Cutting a 12-site piece of the triangular lattice into fragments: lower bounds in the attractive Hubbard model

The sites, with one orbital each, lie on a triangular grid:

   1       2
 3   4   5   6   7
       8       9
        10  11
      12

The 16 nearest-neighbour bonds are 3–4–5–6–7, 10–11, 1–3, 1–4, 2–5, 2–6, 4–8, 5–8, 6–9, 7–9, 8–10, 9–11 and 10–12. The Hamiltonian is H = −t Σ hᵢⱼ + U Σ nᵢ↑nᵢ↓, where hᵢⱼ = Σσ (c†ᵢσ cⱼσ + h.c.) hops along a bond. Here t = 1 and U = −2, so energies are in units of t.

We bound E₀, the lowest energy of this finite lattice model with 12 electrons, using interacting pieces of at most five sites.

Bounds are rounded outwards (lower ones down, upper ones up). Gaps and percentages come from the printed numbers.

From above, the best determinant found gives −23.477 and a Lanczos vector of spin 0 over 853,776 determinants gives E₀ ≤ −24.090, with a hopping energy of −16.3. For a lower bound, put xᵢ = nᵢ − 1 and qᵢ = xᵢ²/2. Since Σxᵢ = 0, the on-site terms equal −2Σqᵢ, and any multiple μΣxᵢ can be subtracted. If H is cut into pieces, E₀ is at least the sum of their lowest eigenvalues, each taken over all electron numbers N and spins S (Anderson's bound).

Start with the bonds. Each term is shared equally among those of the 16 pieces that contain it. Here μ = 0. Like pieces share a row.

piece | how many | N, S | energy ≥
−h₁₃ − (q₁ + q₃) | 1 | 2, 0 | −2.562
−h₁₄ − q₁ − (1/2)q₄ | 5 | 2, 0 | −2.410
−h₄₅ − (1/2)(q₄ + q₅) | 2 | 2, 0 | −2.266
−h₄₈ − (1/2)q₄ − (2/3)q₈ | 3 | 2, 0 | −2.313
−h₇₉ − q₇ − (2/3)q₉ | 3 | 2, 0 | −2.460
−h₈,₁₀ − (2/3)(q₈ + q₁₀) | 1 | 2, 0 | −2.361
−h₁₀,₁₂ − (2/3)q₁₀ − 2q₁₂ | 1 | 2, 0 | −2.775

So E₀ ≥ −2.562 − 5×2.410 − 2×2.266 − 3×2.313 − 3×2.460 − 2.361 − 2.775 = −38.599. The pieces' ground states disagree: ⟨q₁₀⟩ is 0.291 in {8, 10} but 0.329 in {10, 12} (the symmetry-averaged trial state has 0.313). Moving a little of a term to the piece where it contributes the higher energy raises the sum.

The next table tunes the shares, then adds a free-electron piece that spans the whole graph (its minimum is −Σ|one-electron levels|), and then lets overlapping pieces trade terms Sᵢ·Sⱼ, xᵢxⱼ and longer hops that cancel in the sum. Each entry has its own tuned μ. A piece that lies inside a larger one is dropped.

pieces | how many | sites in each | equal | tuned | free piece | trades | gap/hopping energy | seconds
bonds | 16 | 2 | −38.60 | −38.56 | −27.48 | −27.48 | 21% | 1.7
stars (a site and its neighbours) | 7 | 3–5 | −26.90 | −25.02 | −24.91 | −24.63 | 3.3% | 2.9
connected triples | 24 | 3 | −30.20 | −27.08 | −25.86 | −25.76 | 10% | 4.9
connected sets of four | 37 | 4 | −29.93 | −25.43 | −25.18 | −24.86 | 4.7% | 18

For the stars, the three steps remove 67%, 4% and 10% of the equal shares' gap.

Here is a whole certificate on the stars, with the shares from the column “free piece” rounded. Here μ = 0.24. A piece's slack is its mean in the trial state less its bound.

piece | copies | N, S | energy ≥ | slack
−0.94h₁₃ − 0.89(h₁₄ + h₃₄) − 0.33h₄₅ − 0.44h₄₈ + 0.06h₅₈ − 2(q₁ + q₃) − 2.05q₄ + 0.02q₅ − 0.12q₈ − 0.18(x₁ + x₃) − 0.09x₄ + 0.05x₅ + 0.08x₈ | 1 | 5, 1/2 | −5.663 | 0.055
−0.7h₂₅ − 0.16h₂₆ − 0.37h₄₅ − 0.04h₄₈ − 0.44h₅₆ − 0.5h₅₈ − 0.99q₂ + 0.05(q₄ + q₆) − 2.14q₅ − 0.48q₈ − 0.15x₂ − 0.01x₅ − 0.08x₆ − 0.03x₈ | 1 | 4, 0 | −3.317 | 0.114
−0.18h₂₅ − 0.64h₂₆ − 0.4h₅₆ − 0.61h₆₇ − 0.39h₆₉ − 0.17h₇₉ − 1.01q₂ + 0.12q₅ − 2.23q₆ − 0.95q₇ + 0.01q₉ − 0.15x₂ − 0.1(x₅ + x₉) − 0.08x₆ − 0.12x₇ | 1 | 4, 0 | −3.685 | 0.093
−0.06h₄₅ − 0.25(h₄₈ + h₅₈) − 0.19h₈,₁₀ − 1.5q₈ − 0.06(x₄ + x₅) − 0.11x₈ + 0.04x₁₀ | 1 | tie, 4 to 6 electrons | −1.280 | 0.111
−0.18h₆₇ − 0.44h₆₉ − 0.71h₇₉ − 0.57h₉,₁₁ + 0.18q₆ − 1.05q₇ − 1.99q₉ − 0.8q₁₁ − 0.09x₆ − 0.16x₇ − 0.04x₉ + 0.1x₁₁ | 1 | 3, 1/2 | −3.273 | 0.130
−0.48h₈,₁₀ − 0.58h₁₀,₁₁ − 0.83h₁₀,₁₂ + 0.1q₈ − 2.01q₁₀ − 0.54q₁₁ − 2q₁₂ + 0.03x₈ − 0.13x₁₀ − 0.01x₁₁ − 0.08x₁₂ | 1 | 4, 0 | −3.731 | 0.112
−0.1h₉,₁₁ − 0.09h₁₀,₁₁ − 0.02q₉ + 0.01q₁₀ − 0.66q₁₁ − 0.04x₁₁ | 1 | 2, 0 | −0.493 | 0.044
−0.06h₁₃ − 0.11(h₁₄ + h₃₄) − 0.12(h₂₅ + h₇₉) − 0.2h₂₆ − 0.24h₄₅ − 0.27h₄₈ − 0.16h₅₆ − 0.31h₅₈ − 0.21h₆₇ − 0.17(h₆₉ + h₁₀,₁₂) − 0.33(h₈,₁₀ + h₉,₁₁ + h₁₀,₁₁) − 0.06(x₁ + x₃) + 0.06x₂ − 0.09x₄ − 0.12x₅ + 0.01x₆ + 0.04x₇ − 0.21x₈ − 0.1x₉ − 0.15x₁₀ − 0.29x₁₁ − 0.16x₁₂ | 1 | free | −3.483 | 0.175

So E₀ ≥ −5.663 − 3.317 − 3.685 − 1.280 − 3.273 − 3.731 − 0.493 − 3.483 = −24.925. The slacks add up to 0.834, which is this certificate's gap up to rounding, and 21% of that lies in the free piece. The best entry in the table of all the cuts gives −24.63 ≤ E₀ ≤ −24.090.